A one-dimensional cluster A₂B with contact forces

The real line holds two bosons A of mass 3 and one particle B of mass 4. H = Σpᵢ²/2mᵢ + Σgᵢⱼδ(xᵢ − xⱼ) over three pairs (ħ = 1), where g(AA) = −4 and g(AB) = −1. Is A₂B stable, and where is the bottom E of its spectrum?

Decimal bounds, including those on the margin of stability, are rounded outwards (lower ones down, upper ones up). Percentages come from the printed bounds.

A pair of reduced mass μ has the cusp exp(−κ|x|), with κ = −μg: κ(AA) = 4 × 3/2 = 6 and κ(AB) = 1 × 12/7 = 12/7. So A₂ is bound at −½ × 6 × 4 = −12 and AB is bound at −½ × 12/7 × 1 = −6/7.

Hall–Post: the internal kinetic energy is the sum of the pairs' relative ones with weights (mᵢ + mⱼ)/10, and each weight divides that pair's energy. That gives E ≥ −12/(3/5) − 2 × (6/7)/(7/10) = −1100/49 ≥ −22.4490.

Barta: E is at least the least Hψ/ψ of any positive ψ. The product ψ of the three cusps cancels every δ, and decays in each gap at the rate a = Σκ of the pairs spanning it. With vᵢ = −∂ᵢ ln ψ/mᵢ, the two orderings up to reflection have
ordering | a | v | Hψ/ψ = −Σ½mv² | probability
AAB | 54/7, 24/7 | −18/7, 10/7, 6/7 | −486/49 − 150/49 − 72/49 = −708/49 | 9/11
ABA | 54/7, 54/7 | −18/7, 0, 18/7 | −486/49 − 486/49 = −972/49 | 2/11
The least value, in ABA, proves E ≥ −972/49 ≥ −19.8368. The probabilities go as 1/Πa, halved for ABA with no separate mirror image, and averaging gives E ≤ −108/7 ≤ −15.4285.

The v need not be a gradient. Squaring ∂ᵢ + mᵢvᵢ proves E ≥ −max Σ½mv² whenever the separation speeds of two neighbours, before and after their exchange, add up to at least −2g: 8 for AA and 2 for AB. The optimum rounds to this, with v reversed and negated in mirror images.
ordering | v | Σ½mv²
AAB | −2.69, 1.31, 1.03 | 15.5501
ABA | −2.28, 0, 2.28 | 15.5952
In AAB, for instance, AA has 2 × 4 = 8 and AB has −0.28 + 2.28 = 2 with ABA. Hence E ≥ −15.5952.

For an upper bound, let the rate in a gap depend freely on the two groups that it separates: a = 7.7 for A–AB and 3.9 for B–A₂.
ordering | probability | v | Σ½mv² | contacts Σga
AAB | 0.7979 | −77/30, 19/15, 0.975 | 14.19 | −30.8 − 3.9 = −34.7
ABA | 0.2021 | −77/30, 0, 77/30 | 19.76 | −7.7 − 7.7 = −15.4
The unrounded entries give E ≤ −15.4841, and sums of 3, 8 and 24 such functions, with identical particles told apart and then symmetrized, give −15.4985, −15.5170 and −15.5185 (0.68 s).

Against E ≤ −15.5185, relative gaps are 45% for Hall–Post, 28% for Barta and 0.27% for the unrounded v, whose bound is −15.5606 (7 ms). Uncertified, the optimum's multipliers (and the trial state) give probability 0.768 (0.785) to AAB and 0.232 (0.215) to ABA, while ⟨δ⟩ is 6.19 (6.18) for AA and 3.17 (3.15) for AB.

Thresholds are −12 for B + A₂ and −6/7 for A + AB. So A₂B is stable, by at least 3.5185 and at most 3.5606, against B + A₂.